Temple and Schur bounds for Cu₃Cr as a centred triangle

Site 1 is Cr³⁺ (s = 3/2); sites 2, 3, 4 are Cu²⁺ (s = 1/2). H = Σ J Sᵢ·Sⱼ over 6 bonds (model values, cm⁻¹):
J = −20 on 2–3, 2–4, 3–4
J = 12 on 1–3
J = 10 on 1–2
J = 8 on 1–4
Bound E(S), the lowest energy of total spin S, and find the ground state's spin.

Bounds are rounded outwards (lower ones down, upper ones up), and the squared elements w and the terms of Schur's sum are rounded up. Errors and differences come from the printed numbers.

With S(…) summing spins, H is H₀ = −20 S₂·S₄ − 20 S(2,4)·S₃ + 10 S₁·S(2,3,4) plus V = 2 S₁·S₃ − 2 S₁·S₄. If S(2,4) and S(2,3,4) have spins a and b, H₀ has Kambe's levels ε = −15 b(b+1) + 5 S(S+1) + 3.75. Piece by piece,
  2 S₁·S₃ ≥ −2×(1/2)×(3/2 + 1) = −2.5
  −2 S₁·S₄ ≥ −2×(3/2)×(1/2) = −1.5
So V ≥ −2.5 − 1.5 = −4.

By Weyl, a sector's nth level is at least its nth ε − 4; ρ is this bound for n = 2. Its first Kambe state has ⟨H⟩ = η ≥ E, where each bond of V adds J × projection factors × the dot product of the groups it joins. V's squared elements w to other states follow from 6j symbols, and only nonzero ones are listed. Temple gives E ≥ η − Σw/(ρ − η) if η < ρ. The Schur complement gives E ≥ L if L < ρ and Σ w/(ε − 4 − L) ≤ η − L.

S = 1, 3 multiplets: (a, b) = (1, 3/2) at ε = −42.5, (0, 1/2) at 2.5, (1, 1/2) at 2.5.
  η = −42.5 + 2×(1/3)×(−11/4) − 2×(1/3)×(−11/4) = −42.5, and ρ = −1.5.
  To (0, 1/2) at 2.5: w = 2²×5/12 < 1.667
  To (1, 1/2) at 2.5: w = (2×2 + 2)²×5/36 = 5
  Temple: E ≥ −42.5 − 6.667/41 ≥ −42.663.
  Schur: L = −42.662 works, as 1.667/41.162 + 5/41.162 ≤ 0.0405 + 0.1215 = 0.162 ≤ 0.162.

S = 0, 1 multiplet: (a, b) = (1, 3/2) at ε = −52.5.
  η = −52.5 + 2×(1/3)×(−15/4) − 2×(1/3)×(−15/4) = −52.5, which is E.

Diagonalization certifies −42.6483 ≤ E(1) ≤ −42.6482. Errors from that upper end, relative to η − E ≈ −42.5 + 42.6482 = 0.1482, with Schur and Ritz keeping the lowest Kambe states exactly:
  Weyl: ≥ −46.5 (2599%)
  Temple: ≥ −42.663 (10%)
  1 state: ≥ −42.662 (9.3%), ≤ −42.5 (100%)

For other spins Weyl gives E(2) ≥ −26.5 from (1, 3/2), E(3) ≥ 3.5 from (1, 3/2). So S = 0 is lowest, by between −42.6483 + 52.5 = 9.8517 and −42.6482 + 52.5 = 9.8518 cm⁻¹.